Exactly solvable pieces for the spin-1 Heisenberg model on the hexaboride net, J = (1, 1)

Spins 1 sit on the infinite hexaboride net (octahedra joined into a cubic array). Its 3D cell has six sites (A1 to A6), and A3(1,0,0) is A3 shifted by (1,0,0) cells. Each cell's 15 bonds form two symmetry classes:
class 1, J₁ = 1: A1–A2, A1–A4, A1–A5, A1–A6, A2–A3, A2–A4, A2–A6, A3–A4, A3–A5, A3–A6, A4–A5, A5–A6 (making octahedra)
class 2, J₂ = 1: A1–A3(1,0,0), A2–A5(0,−1,0), A4–A6(0,0,1) (making dimers)
H = Σ J Sᵢ·Sⱼ counts each bond once, with ħ = 1. Bound the ground-state energy per site, e.

Decimal bounds are rounded outwards (lower ones down, upper ones up). Gaps and percentages come from the printed numbers.

Let cₖ be the mean of ⟨S·S⟩ over class k. The classes have 2 and 1/2 bonds per site, so e = 2c₁ + (1/2)c₂. An operator inequality on a small piece, averaged over its symmetry copies, constrains c₁ and c₂ in any state. Minimizing e under such constraints gives a lower bound. A piece's sites are numbered as listed, and a sum of spins shares its letter with its quantum number.

Single bonds allow −2 ≤ c₁, c₂ ≤ 1, so e ≥ −5, with the optimum c = (−2, −2).

Stars.
(a) On the five-arm star {A1, A2, A4, A5, A6, A3(1,0,0)}, K = S₂+…+S₆ and T = S₁+K give S₁·K = (1/2)T(T+1) − (1/2)K(K+1) − 1, with minimum −6 at (K, T) = (5, 4) (next −5 at (4, 3), then −4 at (3, 2)). Its bonds 1–2, 1–3, 1–4, 1–5 (class 1) and 1–6 (class 2) give 4c₁ + c₂ ≥ −6, which the last optimum's −10 violates.
By (a), e = (1/2)(4c₁ + c₂) ≥ −3, now at c = (−1, −2).

Simplices.
(b) On the triangle {A1, A2, A6}, T = S₁+S₂+S₃ gives S₁·S₂ + S₁·S₃ + S₂·S₃ = (1/2)T(T+1) − 3, with minimum −3 at T = 0 (next −2 at 1, then 0 at 2). Its three bonds of class 1 give 3c₁ ≥ −3, which the last optimum's −3 just meets.
They gain nothing, as c = (−1, −2) still satisfies the one inequality kept for these pieces.

Complete multipartite pieces.
(c) On the complete bipartite graph of 2 + 4 sites {A1, A3, A2, A4, A5, A6}, K = S₁+S₂, L = S₃+S₄+S₅+S₆ and T = K+L give K·L = (1/2)T(T+1) − (1/2)L(L+1) − (1/2)K(K+1), with minimum −10 at (K, L, T) = (2, 4, 2) (next −8 at (2, 3, 1)). Its eight bonds of class 1 give 8c₁ ≥ −10, which the last optimum's −8 satisfies.
They gain nothing, as c = (−1, −2) still satisfies the one inequality kept for these pieces.

Pieces with weighted inner bonds.
(d) On the 6-site piece {A1, A3(1,0,0), A2, A5, A4, A6}, K = S₃+S₄, L = S₅+S₆, M = K+L, N = S₂+M and T = S₁+N give 3S₁·N + K·L = (3/2)T(T+1) − (3/2)N(N+1) + (1/2)M(M+1) − (1/2)L(L+1) − (1/2)K(K+1) − 3, with minimum −15 at (K, L, M, N, T) = (2, 2, 2, 3, 2) and (2, 2, 3, 4, 3) (next −14 at (2, 2, 1, 2, 1) and (2, 2, 4, 5, 4)). Its bonds 1–3, 1–4, 1–5, 1–6, 3–5, 3–6, 4–5, 4–6 (class 1) and 1–2 (class 2), counted with their weights, give 16c₁ + 3c₂ ≥ −15, which the last optimum's −22 violates.
By c₂ ≥ −2 and (d), e = (1/8)c₂ + (1/8)(16c₁ + 3c₂) ≥ −1/4 − 15/8 = −17/8, now at c = (−9/16, −2).

Trial states give upper bounds.
Point the spins in a plane, with A1 at 0°, A2 at 120°, A3 at 0°, A4 at 240°, A5 at 120°, A6 at 240°, and turn them by 180°, 180° and 180° per cell along the three axes. Then c₁ = cos 120° and c₂ = cos 180°, so e ≤ −3/2 = −1.5.
Put A4, A5 and A6 down and A1, A2 and A3 up, reversing with each step along the first or third axis. Then 8 of 12 and 3 of 3 bonds are antiparallel, so c = (−1/3, −1) and e ≤ −7/6 < −1.1666.
On each antiparallel bond, with i up and j down, now apply exp(−2iθ SˣᵢSʸⱼ), and write s = sin θ, u = cos θ. These gates commute, and a partner of spin S shortens a site's mean spin by u^(2S). Summing 2S over a site's partners gives m = 8 (A1, A3, A4, A6) and 6 (A2, A5). With g = uᵐ⁻¹, a gated bond's ⟨S·S⟩ is multiplied by gᵢgⱼ + s(gᵢ + gⱼ), and any other's by u^(2S) for each partner that its ends don't share:
  c₁ = (1/3)u⁶ − (1/3)u¹² − (1/3)u¹⁴ − (1/3)su⁵ − su⁷
  c₂ = −(1/3)u¹⁰ − (2/3)u¹⁴ − (2/3)su⁵ − (4/3)su⁷
At s = 0.17, c ≈ (−0.45184, −1.14069) and e ≤ −1.4740.
Or isolate the octahedron {A1, A3, A2, A5, A4, A6}, repeated in every cell. Rotation-averaged ground states make all other bonds vanish. On {A1, A3, A2, A5, A4, A6}, K = S₁+S₂, L = S₃+S₄, M = S₅+S₆ and T = K+L+M give K·L + K·M + L·M = (1/2)T(T+1) − (1/2)M(M+1) − (1/2)L(L+1) − (1/2)K(K+1), with minimum −9 at (K, L, M, T) = (2, 2, 2, 0). So e ≤ (−9)/6 = −3/2 = −1.5.

Each row keeps the pieces above it, except in the last column. Gaps run from the exact fractions above to the −3/2 of the coplanar state, relative to its magnitude.
pieces added | inequalities kept for these pieces (the strongest for each left side) | e ≥ | gap | e ≥ from these and single bonds
single bonds | 4 | −5.0000 | 233% | −5.0000
stars | 5 | −3.0000 | 100% | −3.0000
simplices | 1 | −3.0000 | 100% | −3.0000
complete multipartite pieces | 1 | −3.0000 | 100% | −3.5000
pieces with weighted inner bonds | 19 | −2.1250 | 42% | −2.1250
The last column also rests on:
  for simplices, e = (1/2)c₂ + (2/3)(3c₁) ≥ −1 − 2 = −3
  for complete multipartite pieces, e = (1/2)c₂ + (1/4)(8c₁) ≥ −1 − 5/2 = −7/2
Of the inequalities kept in all rows together, 22 aren't printed above, as no bound in the table needs them.

So −2.1250 ≤ e ≤ −1.5000. The coplanar state, with c = (−1/2, −1), leaves slack 1 in c₂ ≥ −2 and 4 in (d). Multiplied by 1/8 and 1/8, that is 20% and 80% of the gap of 5/8. With e ≤ −3/2, the inequalities above force −1.000 ≤ c₁ ≤ −0.250.

Varying J₂ alone also uses:
  12c₁ ≥ −9, from weights 2 (1–2, 1–3, 1–4, 1–5) and 1 (2–4, 2–5, 3–4, 3–5) on the square pyramid {A1, A2, A5, A4, A6}
The bound is then a broken line:
J₂ | optimal c | e ≥
0 to 3/4 | (−3/4, −1) | −3/2 − (1/2)J₂
3/4 to 2 | (−9/16, −2) | −9/8 − J₂